Ground-state energy of a 6:1 mixture of parallel dipoles with Z = 3 and 4 in 2 dimensions

Classical parallel dipoles of the species P and Q, with moments Z = 3 and 4, fill a plane in the proportions 6:1. The pair energy is Z_i Z_j/r³. The dipoles are normal to the plane, and there is one per unit area on average. Bound E₀, the infimum of the energy per formula unit P₆Q over all periodic arrangements, with any cell.

Bounds are rounded outwards (lower ones down, upper ones up). Gaps and other differences come from the printed bounds.

Write 1/r³ = (2/√π) ∫ √τ exp(−τr²) dτ. Each Gaussian is nonnegative and so is its transform, so it contributes at least the larger of 0 and ½[(484/7)π/τ − 70], from the mean density and ΣZ² = 70. They cross at τ = (242/245)π. Integrating gives Onsager's smearing bound, E₀ ≥ (4π/3) × 70 × (242/245)^(3/2) ≥ 287.8.

A crystal with the energy ε per particle at density 1 has ερ^(3/2) at density ρ. Coexisting crystals at equal pressure then have the mean energy ⟨ε^(2/5)⟩^(5/2), so the table gives ε^(2/5). It has the pure crystals and the best compounds tried (overall or for this composition), whose free parameters are tuned within a range.
formula | structure type | if unmixed | change | value, at most
P | triangular | – | – | 4.3742072
Q | triangular | – | – | 5.5061791
PQ₂ | centred honeycomb | 5.1288551 | −0.00010 | 5.1287512
PQ₂ | double rows (b/a = 5.09) | 5.1288551 | 0.0010 | 5.1298571
P₂Q | centred honeycomb | 4.7515312 | −0.00070 | 4.7508308
P₃Q | centred kagome | 4.6572002 | 0.00074 | 4.6579445
P₆Q | triangles in triangles | 4.5359175 | 0.38 | 4.9132906
The lowest combination with the right composition is 4 P + P₂Q, with E ≤ 306.683. Here P₂Q is p6mm with a = 1.905, Q at (0, 0), P at (1/3, 2/3).

More generally, replace each pair energy by a smooth h_ij(r) that is no larger. If the matrix of Fourier transforms ĥ_ij(k) is positive semidefinite, the sum of h over all pairs and self-pairs is a sum of squares over k, so keeping k = 0 alone gives E₀ ≥ [Σ n_i n_j ĥ_ij(0)/7 − Σ n_i h_ii(0)]/2, where n = 6, 1. A semidefinite program takes h_ij as a Gaussian-smoothed pair energy plus a polynomial in r² times a Gaussian, and interval arithmetic verifies it. Its dual is the relaxed optimum, a set of neighbour shells (uncertified, and counted only above 0.02 neighbours) that no crystal need have. The table has the nearest shell of each kind of pair. Gaps are relative to the size of the upper bound.
method | P around P | Q around P | Q around Q | lower bound | gap | seconds (per Gaussian width)
Gaussians | – | – | – | 287.8 | 6.2% | –
degree 3 | 5.19 at 1.07 | 1.07 at 1.13 | – | 305.925 | 0.25% | 0.4
degree 7 | 4.9 at 1.06 | 1.07 at 1.11 | – | 306.488 | 0.064% | 0.7
degree 15 | 4.89 at 1.06 | 1.06 at 1.11 | 0.028 at 2.28 | 306.545 | 0.045% | 1.8
degree 25 | 4.89 at 1.06 | 1.06 at 1.11 | 0.23 at 2.27 | 306.546 | 0.045% | 4.6
So 306.546 ≤ E₀ ≤ 306.683. For comparison, P has 6 P around P at 1.06; P₂Q has 3 P around P at 1.10, 3 Q around P at 1.10 and 6 Q around Q at 1.90.

Do the species mix? For one species with Z = 1 at density 1, the same method proves an energy ε of at least 4.4463725 per particle. By scaling, a fully separated state, whatever its crystals, has E ≥ 7[Σ n (Z²ε)^(2/5)/7]^(5/2) ≥ 306.733, and the pure crystals above give E ≤ 306.734. The combination above is lower, so mixing saves between 0.05 and 0.188 per formula unit.